Foreseeing from small pieces where a 2-RDM bound needs help: one C=C bond and one C–H σ bond of maleimide with its C4–H9 bond stretched to 2.50 Å

Maleimide (C₄H₃NO₂, SMILES O=C1C=CC(=O)N1, with its heavy atoms numbered from the left), with its C4–H9 bond stretched from 1.07 to 2.50 Å. Bond lengths in Å: C3–C4 1.33. We keep 6 electrons in 6 localized RHF/6-31G orbitals, and freeze the other 44. Filled in the mean field: 1 = σ(C3–C4), 2 = σ(C4–H9), 3 = π(C3–C4). Empty: 4 = σ*(C4–H9), 5 = π*(C3–C4), 6 = σ*(C3–C4).

H = Σ h_pq E_pq + ½ Σ (pq|rs)(E_pq E_rs − δ_qr E_ps), where E_pq = a_p†a_q + b_p†b_q, and a and b annihilate up and down electrons. Our bounds are for this finite model, defined by these rounded integrals, with h_pq = h_qp, (pq|rs) = (qp|rs) = (rs|pq) and all others zero. Repulsion integrals under 8 were replaced by their mean field. All energies are in millihartree.
h11 = −3322, h22 = −2064, h33 = −2432, h44 = −1913, h55 = −2214, h66 = −1994, h12 = −48, h14 = 34, h16 = 116, h24 = −493, h26 = 86, h35 = 139, h46 = 64
(11|11) = 757, (11|22) = 329, (11|33) = 504, (11|44) = 332, (11|55) = 519, (11|66) = 680, (22|22) = 433, (22|33) = 289, (22|44) = 439, (22|55) = 314, (22|66) = 331, (33|33) = 439, (33|44) = 285, (33|55) = 458, (33|66) = 488, (44|44) = 477, (44|55) = 311, (44|66) = 334, (55|55) = 501, (55|66) = 525, (66|66) = 664
(12|12) = 16, (13|13) = 61, (14|14) = 18, (15|15) = 26, (16|16) = 145, (23|23) = 12, (24|24) = 181, (25|25) = 19, (26|26) = 17, (34|34) = 9, (35|35) = 136, (36|36) = 26, (45|45) = 14, (46|46) = 18, (56|56) = 41
(11|12) = −12, (11|14) = −31, (11|24) = 138, (11|26) = −35, (11|46) = −9, (22|12) = 19, (22|14) = 20, (22|16) = −58, (22|24) = 29, (22|35) = −76, (33|14) = −15, (33|24) = 106, (33|26) = −17, (44|12) = 14, (44|14) = 19, (44|16) = −62, (44|24) = −9, (44|35) = −74, (55|14) = −12, (55|24) = 124, (55|26) = −16, (66|12) = −10, (66|14) = −26, (66|24) = 141, (66|26) = −27
(12|14) = 16, (12|16) = −19, (12|24) = 15, (12|35) = −17, (12|46) = −10, (13|25) = −18, (13|45) = −12, (13|56) = 45, (14|16) = −12, (14|35) = −12, (14|46) = −11, (15|23) = −9, (15|36) = 25, (16|24) = −42, (16|26) = −12, (16|35) = 106, (16|46) = −14, (23|25) = −14, (23|34) = 10, (23|45) = −12, (24|35) = −47, (25|34) = −11, (25|45) = 16, (25|56) = −13, (26|35) = −14, (26|46) = 15, (34|45) = −10, (35|46) = −14, (45|56) = −8

We want to raise a lower bound on the energy E of the lowest singlet. In a large molecule, trying every condition would be too slow. Can small pieces of it, as in the method of increments, tell us which to add? The variational 2-RDM (two-electron reduced density matrix) lower bound, or bootstrap, is a semidefinite program. Its unknowns are the one- and two-body moments (expectation values), and it minimizes ⟨H⟩ under conditions that the true state meets. The moments that it finds, the minimizer, need not be those of any state. They can be taken real, and averaged over spin rotations and the changes of orbitals' signs that leave H unchanged. We start with the sum rules ⟨N⟩ = 6, ⟨E_pq N⟩ = 6⟨E_pq⟩ and ⟨S²⟩ = 0, and with ⟨O†O⟩ ≥ 0 for every O that removes two electrons (the P condition), adds two (Q) or moves one (G). At each step we try several further conditions, and keep the cheapest that gains at least two thirds as much as the best.

For orbital 1, say, α1 = a1†a1, β1 = b1†b1, α1′ = 1 − α1, n1 = E11, m1 = 2 − n1, S1 is its spin, and z1, s1 and d1 project on zero, single and double occupation. A configuration lists the number of electrons in each orbital. The upper bound comes from a truncated configuration-interaction (CI) trial state, here multireference CISD (up to two electrons moved from 222000 or 202200), at −9829.228. Its main configurations, with their weights rounded down, are 222000 80.2%, 202200 14.9%, 220020 2.0%, 211110 0.78%, 121011 0.59%, 200220 0.42%. We build several such states with the help of full CI, which is affordable here, and pick one with a small error. Full CI also guides the search, by showing how much is left to gain. Numbers are computed in floating point unless they are called proved. Proved bounds are rounded outwards. Unproved energies and gains can be off by 1 in their last digit, as we round them so that they add up. Working uses the printed numbers, an expectation value given without working uses the unrounded moments, and a 0 may be a small number rounded.

We group each empty orbital with the filled one with which it has the largest exchange integral (pq|pq), which gives {1,6}, {2,4} and {3,5}. A piece is a few of these groups, with the other orbitals frozen at their mean-field occupations. P, Q and G are exact for two electrons or two holes, so the error starts with pairs of groups. We compare them with the lowest singlet of each such piece that has two to four empty orbitals.
piece | filled orbitals | largest integral that excites both | gap
{1,2,4,6} | σ(C3–C4) and σ(C4–H9) | (16|24) = −42 | 0.536
{1,3,5,6} | σ(C3–C4) and π(C3–C4) | (16|35) = 106 | 0.884
{2,3,4,5} | σ(C4–H9) and π(C3–C4) | (24|35) = −47 | 3.278
If these errors simply added, the whole bound's would be 4.698.

Step 1. P, Q and G give −9837.216, which leaves a gap of 7.988. We show a few of the moments, rounded, in units of 10⁻⁴. We mostly pick ones that differ a lot from the trial state's, or that a test below depends on.
moment | meaning | trial state | minimizer
m3 | holes in π(C3–C4) | 664 | 849
n5 | electrons in π*(C3–C4) | 665 | 835
z1 | σ(C3–C4) empty | 28 | 44
S1·S3 | spin correlation of σ(C3–C4) and π(C3–C4) | −33 | −58
S1·S5 | spin correlation of σ(C3–C4) and π*(C3–C4) | 18 | 29
E53² | a pair from π(C3–C4) to π*(C3–C4) | −3091 | −3428
E51E63 | electrons from σ(C3–C4) to π*(C3–C4) and from π(C3–C4) to σ*(C3–C4) | 108 | −112
Against the trial state, the minimizer changes the terms of H that move no electrons by +10.76. Among the others, it saves most on moving a pair from π(C3–C4) to π*(C3–C4) (−4.59), then two electrons from σ(C3–C4) and π(C3–C4) to π*(C3–C4) and σ*(C3–C4) (−4.03), then a pair from σ(C3–C4) to σ*(C3–C4) (−2.76).
With K = n4 + n5 + n6 electrons excited, ⟨K(K − 1)⟩/⟨K⟩ would be 1 for double excitations alone. It is 1.11 in the trial state and 1.29 in the minimizer, whose excitations come in larger bunches.

To find the numbered tests, we scan thousands of simple inequalities at the minimizer, and pick a few that it breaks, favouring short ones with a large estimated gain.

(1) The spin of σ(C3–C4) can't pair fully with π(C3–C4) and σ*(C3–C4) at once. They have spin j ≤ 1, and its product with a spin ½ is at least −(j + 1)/2. So S1·(S3 + S6) ≥ −s1.
⟨s1 + S1·S3 + S1·S6⟩ = 79 + (−58) + (−47) = −26, which is impossible. The trial state gives 7.9.

(2) The spin of π*(C3–C4) can couple to σ(C3–C4) only while that holds one electron, and S1·S5 is −¾ in a singlet and ¼ in a triplet. So S1·S5 ≤ ¼ s1.
⟨¼ s1 − S1·S5⟩ = ¼(79) − 29 = −9.25, which is impossible. The trial state gives 2.4.

Erdahl's T1 condition is ⟨O†O + OO†⟩ ≥ 0 for any sum O of products of three annihilators. The three-body terms cancel. T2 is like T1, but for products of a creator followed by two annihilators. Braces limit O to some orbitals. Doublet or quartet limits O to that spin. We can ask that a few orbitals have a positive reduced density matrix, with only the electron numbers and spins that the other orbitals can complete. Its higher moments are new unknowns, shared with any other condition on those orbitals.
A condition's cost is its number of Lagrange multipliers: one for an equation or inequality, and r(r + 1)/2 for each spin block with r rows, which makes 2034 for P, Q and G. Its gain is the rise in the bound when we add it and solve again. Its gain in its piece is defined in the same way, for the piece made of its own orbitals, with the conditions kept so far that lie there.
condition | cost | gain in its piece | gain
T1 on {1,3,5,6} | 220 | 0.645 | 0.535
quartet T2 on {1,2,4,6} | 300 | 0.518 | 0.316
quartet T2 on {1,3,5,6} | 300 | 0.645 | 0.661
quartet T2 on {2,3,4,5} | 300 | 2.987 | 2.375
density matrix of {1,2,4,6} | 860 | 0.536 | 1.892
density matrix of {2,3,4,5} | 860 | 3.278 | 2.561
We keep quartet T2 on {2,3,4,5}, and the gap falls to 5.613.

Step 2.
moment | meaning | trial state | minimizer
m3 | holes in π(C3–C4) | 664 | 790
n5 | electrons in π*(C3–C4) | 665 | 790
z1 | σ(C3–C4) empty | 28 | 43
m3n5 | holes in π(C3–C4) times electrons in π*(C3–C4) | 1162 | 1349
E51E63 | electrons from σ(C3–C4) to π*(C3–C4) and from π(C3–C4) to σ*(C3–C4) | 108 | −18

The negative eigenvalues of the whole T1 matrix, over spin orbitals, add up to −1056 in those units, with most weight on products of the orbitals 136 (9%), 145 (9%), 156 (8%) and 245 (8%). Those of T2 add up to −4124, led by 5†16 (3%), 1†23 (3%), 2†15 (3%) and 3†24 (3%).

(3) W = 3 S1·S6 − 5 S1·S5 vanishes unless σ(C3–C4) has an unpaired electron. If only orbital 6 has one too, W ≥ −9/4, and if only 5 has, W ≥ −5/4. If both have, W is −½ in the quartet and −3 or 4 in the doublets. So W ≥ −3 s1.
⟨3 s1 + 3 S1·S6 − 5 S1·S5⟩ = 3(83) + 3(−45) − 5(35) = −61, which is impossible. The trial state gives 31.

(4) This tests the amplitude for moving two electrons from π(C3–C4) and π*(C3–C4) to σ(C3–C4) and σ*(C3–C4) with the T1 operators u = a1a4a6 and v = a3a4a5, writing (u,v) for ⟨u†v + vu†⟩.
(u,u) = ⟨α1α4α6 + α1′α4′α6′⟩ = ⟨½ m1 − ¼ m1n4 − ¼ m1n6 + ¼ n4n6 + ⅓ S1·S4 + ⅓ S1·S6 + ⅓ S4·S6⟩ = ½(170) − ¼(137) − ¼(242) + ¼(112) + ⅓(3) + ⅓(−45) + ⅓(−4) ≈ 2.9
(v,v) = ⟨α3α4α5 + α3′α4′α5′⟩ = ⟨½ m3 − ¼ m3n4 − ¼ m3n5 + ¼ n4n5 + ⅓ S3·S4 + ⅓ S3·S5 + ⅓ S4·S5⟩ = ½(790) − ¼(270) − ¼(1349) + ¼(285) + ⅓(−27) + ⅓(−30) + ⅓(−96) = 10.5
(u,v) = ⟨a1†a6†a5a3⟩ = ⟨⅙ E13E65 − ⅙ E63E15⟩ = ⅙(−71) − ⅙(−2) = −11.5
For O = u + v, (O,O) = 2.9 + 10.5 + 2(−11.5) = −9.6, which is impossible. The trial state gives 2.

condition | cost | gain in its piece | gain
T1 on {1,2,4,6} | 220 | 0.518 | 0.572
T1 on {1,3,5,6} | 220 | 0.645 | 0.273
quartet T2 on {1,3,5,6} | 300 | 0.645 | 0.104
density matrix of {1,2,4,6} | 860 | 0.536 | 1.090
density matrix of {2,3,4,5} | 860 | 0.291 | 0.186
The last addition has cut the gain of the density matrix of {2,3,4,5} from 2.561 to 0.186. We keep the density matrix of {1,2,4,6}, and the gap falls to 4.523.

Step 3.
moment | meaning | trial state | minimizer
m3 | holes in π(C3–C4) | 664 | 760
n5 | electrons in π*(C3–C4) | 665 | 762
m1n6 | holes in σ(C3–C4) times electrons in σ*(C3–C4) | 178 | 237
m3n5 | holes in π(C3–C4) times electrons in π*(C3–C4) | 1162 | 1327
E61² | a pair from σ(C3–C4) to σ*(C3–C4) | −971 | −1186

(5) This tests the amplitude for moving two electrons from π(C3–C4) and π*(C3–C4) to σ(C3–C4) and σ*(C3–C4) with the T1 operators u = a1a4a6, v = a3a4a5 and w = a1a3a5.
(u,u) = ⟨α1α4α6 + α1′α4′α6′⟩ = ⟨½ m1 − ¼ m1n4 − ¼ m1n6 + ¼ n4n6 + ⅓ S1·S4 + ⅓ S1·S6 + ⅓ S4·S6⟩ = 3
(v,v) = ⟨α3α4α5 + α3′α4′α5′⟩ = ⟨½ m3 − ¼ m3n4 − ¼ m3n5 + ¼ n4n5 + ⅓ S3·S4 + ⅓ S3·S5 + ⅓ S4·S5⟩ = 3
(w,w) = ⟨α1α3α5 + α1′α3′α5′⟩ = ⟨½ n5 + ¼ m1m3 − ¼ m1n5 − ¼ m3n5 + ⅓ S1·S3 + ⅓ S1·S5 + ⅓ S3·S5⟩ = 37
(u,v) = ⟨a1†a6†a5a3⟩ = ⟨⅙ E13E65 − ⅙ E63E15⟩ = −11
(u,w) = ⟨a4†a6†a5a3⟩ = ⟨⅙ E43E65 − ⅙ E63E45⟩ = 1
(v,w) = ⟨a4†a1α3′ − a4†a1α5⟩ = ⟨⅙ E41m3 − ⅙ E41n5 + ⅙ E43E31 + ⅙ E51E45⟩ = 3
For O = 9u + 9v − w, (O,O) = 81(3) + 81(3) + 37 + 162(−11) − 18(1) − 18(3) = −1331, which is impossible. The trial state gives 147.

T2′ extends T2 by letting each of its two squares add its own single annihilators, on any of the same orbitals, to O.
condition | cost | gain in its piece | gain
T1 on {1,2,4,6} | 220 | 0.000 | 0.000
quartet T2 on {1,2,4,6} | 300 | 0.000 | 0.000
quartet T2 on {1,3,5,6} | 300 | 0.645 | 0.111
density matrix of {2,3,4,5} | 860 | 0.291 | 0.343
T2′ on {1,3,5,6} | 2928 | 0.881 | 0.637
T2′ on {2,3,4,5} | 2928 | 0.222 | 0.141
The last addition has raised the gain of the density matrix of {2,3,4,5} from 0.186 to 0.343. We keep T2′ on {1,3,5,6}, and the gap falls to 3.886.

Step 4. The unit is now 10⁻⁵.
moment | meaning | trial state | minimizer
m3 | holes in π(C3–C4) | 6637 | 7430
n5 | electrons in π*(C3–C4) | 6652 | 7481
m2m3 | holes in σ(C4–H9) times holes in π(C3–C4) | 2803 | 2124
m3n5 | holes in π(C3–C4) times electrons in π*(C3–C4) | 11618 | 13055
E42E53 | electrons from σ(C4–H9) to σ*(C4–H9) and from π(C3–C4) to π*(C3–C4) | 6326 | 8373
Against the trial state, the minimizer changes the terms of H that move no electrons by +6.78. Among the others, it saves most on moving two electrons from σ(C4–H9) and π(C3–C4) to σ*(C4–H9) and π*(C3–C4) (−2.14), then a pair from π(C3–C4) to π*(C3–C4) (−2.13), then a pair from σ(C3–C4) to σ*(C3–C4) (−2.11).

The negative eigenvalues of T1 add up to −3188, led by 245 (11%), 136 (10%), 345 (7%) and 234 (7%). Those of T2 add up to −14029, led by 3†24 (4%), 5†24 (4%), 5†16 (4%) and 5†35 (4%).

(6) This tests the amplitude for moving two electrons from π(C3–C4) and π*(C3–C4) to σ(C3–C4) and σ*(C3–C4) with the T1 operators u = a1a2a6, v = a2a3a5 and w = a1a2a4.
(u,u) = ⟨α1α2α6 + α1′α2′α6′⟩ = ⟨½ n6 + ¼ m1m2 − ¼ m1n6 − ¼ m2n6 + ⅓ S1·S2 + ⅓ S1·S6 + ⅓ S2·S6⟩ = 39
(v,v) = ⟨α2α3α5 + α2′α3′α5′⟩ = ⟨½ n5 + ¼ m2m3 − ¼ m2n5 − ¼ m3n5 + ⅓ S2·S3 + ⅓ S2·S5 + ⅓ S3·S5⟩ = 66
(w,w) = ⟨α1α2α4 + α1′α2′α4′⟩ = ⟨½ n4 + ¼ m1m2 − ¼ m1n4 − ¼ m2n4 + ⅓ S1·S2 + ⅓ S1·S4 + ⅓ S2·S4⟩ = 277
(u,v) = ⟨−a1†a6†a5a3⟩ = ⟨−⅙ E13E65 + ⅙ E63E15⟩ = 70
(u,w) = ⟨a6†a4 − a6†a4α1′ − a6†a4α2′⟩ = ⟨½ E64 − ⅙ E64m1 − ⅙ E64m2 − ⅙ E61E14 − ⅙ E62E24⟩ = −8
(v,w) = ⟨−a3†a5†a4a1⟩ = ⟨−⅙ E31E54 + ⅙ E51E34⟩ = −30
For O = 16u − 14v − w, (O,O) = 256(39) + 196(66) + 277 − 448(70) − 32(−8) + 28(−30) = −8747, which is impossible. The trial state gives 5301.

condition | cost | gain in its piece | gain
T1 on {1,3,5,6} | 220 | 0.000 | 0.005
density matrix of {1,3,5,6} | 860 | 0.002 | 0.729
density matrix of {2,3,4,5} | 860 | 0.291 | 0.465
T2′ on {1,2,4,6} | 2928 | 0.000 | 0.000
T2′ on {2,3,4,5} | 2928 | 0.222 | 0.172
The last addition has raised the gain of the density matrix of {2,3,4,5} from 0.343 to 0.465. We keep the density matrix of {1,3,5,6}, and the gap falls to 3.157.

Step 5. The unit is now 10⁻⁴.
moment | meaning | trial state | minimizer
m3 | holes in π(C3–C4) | 664 | 738
n5 | electrons in π*(C3–C4) | 665 | 740
m3n5 | holes in π(C3–C4) times electrons in π*(C3–C4) | 1162 | 1301
E53² | a pair from π(C3–C4) to π*(C3–C4) | −3091 | −3269
E54² | a pair from σ*(C4–H9) to π*(C3–C4) | 84 | 186

(7) This tests the amplitude for moving a pair from σ*(C4–H9) to π*(C3–C4) with the T1 operators u = a3a5b5, v = a1a5b6 and w = a3a4b4.
(u,u) = ⟨α3α5β5 + α3′α5′β5′⟩ = ⟨½ m3 + d5 − ½ m3n5⟩ = 5
(v,v) = ⟨α1α5β6 + α1′α5′β6′⟩ = ⟨½ m1 − ¼ m1n5 − ¼ m1n6 + ¼ n5n6 + ⅓ S1·S5 − ⅓ S1·S6 − ⅓ S5·S6⟩ = 59
(w,w) = ⟨α3α4β4 + α3′α4′β4′⟩ = ⟨½ m3 + d4 − ½ m3n4⟩ = 1823
(u,v) = ⟨a1†b6†b5a3⟩ = ⟨⅓ E13E65 + ⅙ E63E15⟩ = −14
(u,w) = ⟨a5†b5†b4a4⟩ = ⟨½ E54²⟩ = 93
(v,w) = 0
For O = 20u + 4v − w, (O,O) = 400(5) + 16(59) + 1823 + 160(−14) − 40(93) − 8(0) = −1193, which is impossible. The trial state gives 638.

condition | cost | gain in its piece | gain
T1 on {1,3,5,6} | 220 | 0.000 | 0.000
quartet T2 on {1,3,5,6} | 300 | 0.000 | 0.000
density matrix of {2,3,4,5} | 860 | 0.291 | 0.451
T2′ on {1,2,4,6} | 2928 | 0.000 | 0.000
We keep the density matrix of {2,3,4,5}, and the gap falls to 2.706.

In one more step we solve with 5 conditions, but find none that narrows the gap, so we stop.

At three of the five steps, a condition with the largest gain in its piece also gained most in the whole. These five additions cost 5808. Leaving out each addition in turn would lose 0.000, 2.057, 0.000, 0.715 and 0.451. So T2′ on {1,3,5,6}, for one, could now be dropped. For comparison, P, Q and G would leave 2.690 with all of T1 at a cost of 2695, or 1.512 with all of T2′ at a cost of 30201.

For the conditions that we kept, the Lagrange multipliers write H as a constant plus terms with nonnegative expectation values (a sum-of-squares certificate, too long to print). Rounding them and the trial state, checking in exact arithmetic and rounding the result outwards proves −9831.934 ≤ E ≤ −9829.227.
Evaluating the certificate in the trial state shows where the remaining gap is, rounded so as to add up: 0.087 in P, 0.142 in Q, 1.890 in G, 0.211 in the density matrix of {1,2,4,6}, 0.117 in the density matrix of {1,3,5,6} and 0.259 in the density matrix of {2,3,4,5}. The other conditions have under 0.001 each. Full CI gives −9830.459, so 1.231 of the gap is the trial state's own error.